Six strictly correlated electrons in a dome-shaped cloud

In continuous three-dimensional space, six electrons have a density ρ ∝ (1 − r²/4)³ for r < 2. Pairs at distance d repel with w = 1/d. V is the least mean repulsion of any plan, a joint distribution of the 6 positions with density ρ.

Bounds on V and on integrals are rounded outwards (lower ones down, upper ones up), and percentages come from the printed numbers unless stated otherwise. The tangent's constant term is rounded down.

For a closed-form bound, project each position stereographically to a unit vector X in four dimensions, with r = 0.95 on the equator. Then 1/d = cc′/|X − X′| for c² = 1.9/(0.9025 + r²). By its tangent in |X − X′|² near 1.55², 1/|X − X′| is at least 0.6991 + 0.2685 X·X′. The pair sums are squares of Σc and ΣcX less self-terms, and a mean square is at least the squared mean. With ∫ρc ≥ 6.127, ∫ρc² ≤ 6.446 and |∫ρcX| ≥ 0.49, this gives V ≥ ½[0.6991(6.127² − 6.446) + 0.2685(0.49² − 6.446)] ≥ 10.0.

Upper bounds. The mean number N(r) within r is 1, 2, … at r = 0.624, 0.822, 0.988, 1.15, 1.34. Cut ρ into 2400 thin shells of equal weight, deal them into 400 equally likely configurations, optimize each one's angles and rotate it at random. Placing electrons at N(r) = t, 1 + t, 2 + t, … for 0 < t < 1 gives V ≤ 10.2757, the zigzag t, 2 − t, 2 + t, 4 − t, 4 + t, … gives 10.2235, and annealing the deal gives 10.2182 (5 s).

Lower bounds. Suppose w ≥ g = u(r) + u(r′) + Σ_{l≤L} K_l(r, r′) P_l(cos θ) at all radii and mutual angles θ, where each kernel K_l is positive semidefinite. Summed over all pairs and self-pairs, its term is a sum of squared multipole moments, which average at least those of ρ (zero for l > 0). So V ≥ 5∫ρu + ½∬ρρK₀ − ½Σ∫ρK_l(r, r). A semidefinite program finds g in 18 radial splines, and interval arithmetic checks it everywhere, lowering it slightly where needed. Gaps to the best plan are relative to its repulsion:
L | unknowns | V ≥ | gap | time | g at r = r′ = 0.99
0 | 171 | 8.0453 | 21% | 5 s | 0.505
1 | 342 | 10.0410 | 1.7% | 7 s | 0.706 + 0.268 cos θ
2 | 513 | 10.2034 | 0.14% | 7 s | 0.761 + 0.349 cos θ + 0.093 P₂
3 | 684 | 10.2037 | 0.14% | 9 s | 0.761 + 0.349 cos θ + 0.093 P₂
4 | 855 | no gain | 0.14% | 11 s | 0.761 + 0.349 cos θ + 0.093 P₂
Terms of g under 0.0005 in size are left out.

So 10.2037 ≤ V ≤ 10.2182. What follows is uncertified. In the best plan, multipole fluctuations account for 4% of the unrounded gap (l = 0), 29% (l = 1), 21% (l = 2) and 4% (l = 3). The rest is any other l, w − g on the plan's pairs, and discretization.

The bound's derivative approximates the Kantorovich potential v = δV/δρ; a trap −v would balance the repulsion. The last three columns are averages over the best plan, for an electron at r and for the count within r:
r | N(r) | ρ | v − v(1.6) | r² × outward force | distance to nearest neighbour | count's variance
0.35 | 0.20 | 1.1 | 2.18 | 0.17 | 1.1 | 0.16
0.52 | 0.61 | 0.95 | 1.91 | 0.47 | 1.1 | 0.24
0.65 | 1.11 | 0.84 | 1.67 | 0.79 | 1.2 | 0.18
0.76 | 1.65 | 0.74 | 1.45 | 1.11 | 1.1 | 0.31
0.86 | 2.22 | 0.64 | 1.26 | 1.50 | 1.1 | 0.30
0.94 | 2.70 | 0.56 | 1.10 | 1.75 | 1.1 | 0.42
1 | 3.08 | 0.50 | 0.982 | 1.94 | 1.2 | 0.64
1.1 | 3.69 | 0.40 | 0.794 | 2.23 | 1.2 | 0.64
1.2 | 4.28 | 0.31 | 0.615 | 2.51 | 1.2 | 0.27
1.3 | 4.80 | 0.23 | 0.445 | 2.76 | 1.3 | 0.56
1.4 | 5.23 | 0.16 | 0.287 | 2.99 | 1.4 | 0.35
1.6 | 5.79 | 0.055 | 0 | 3.40 | 1.5 | 0.17

How closely the rounded series for g follow w at r = r′ = 0.99 (rounded and not yet lowered, they can slightly exceed it):
θ | w | L = 1 | L = 2 | L = 4
15° | 3.869 | 0.965 | 1.182 | 1.182
30° | 1.951 | 0.938 | 1.121 | 1.121
45° | 1.320 | 0.896 | 1.031 | 1.031
60° | 1.010 | 0.840 | 0.924 | 0.924
75° | 0.830 | 0.775 | 0.814 | 0.814
90° | 0.714 | 0.706 | 0.715 | 0.715
105° | 0.637 | 0.637 | 0.634 | 0.634
120° | 0.583 | 0.572 | 0.575 | 0.575
150° | 0.523 | 0.474 | 0.517 | 0.517
180° | 0.505 | 0.438 | 0.505 | 0.505

Each program's dual is a relaxed pair distribution. In any plan 6 + 2⟨Σ_{i<j} P_l(cos θ)⟩ is a mean square, but these distributions need to keep it nonnegative only for l ≤ L:
l | L = 1 | L = 2 | L = 4 | plan
1 | 0.1 | 0.1 | 0.1 | 0.2
2 | −7 | 0.3 | 0.3 | 0.1
3 | 14 | 0.9 | 1.4 | 1.4
4 | 12 | 19 | 19 | 17
5 | −1.2 | −0.4 | −0.3 | 2.1
6 | 4 | 7 | 6 | 4

Some of the plan's configurations, as radii and angles from the outermost, with their repulsion before rounding:
1.2 at 0°, 1.2 at 90°, 1.2 at 89°, 1.1 at 168°, 0.80 at 95°, 0.28 at 81°: repulsion 10.2
1.4 at 0°, 1.3 at 95°, 1.0 at 88°, 0.99 at 172°, 0.75 at 89°, 0.40 at 74°: repulsion 10.2
1.4 at 0°, 1.4 at 98°, 0.96 at 87°, 0.94 at 174°, 0.71 at 86°, 0.48 at 75°: repulsion 10.2
1.5 at 0°, 1.4 at 100°, 0.95 at 87°, 0.88 at 175°, 0.68 at 81°, 0.55 at 74°: repulsion 10.2
1.7 at 0°, 1.1 at 94°, 1.1 at 92°, 0.86 at 179°, 0.62 at 76°, 0.60 at 74°: repulsion 10.2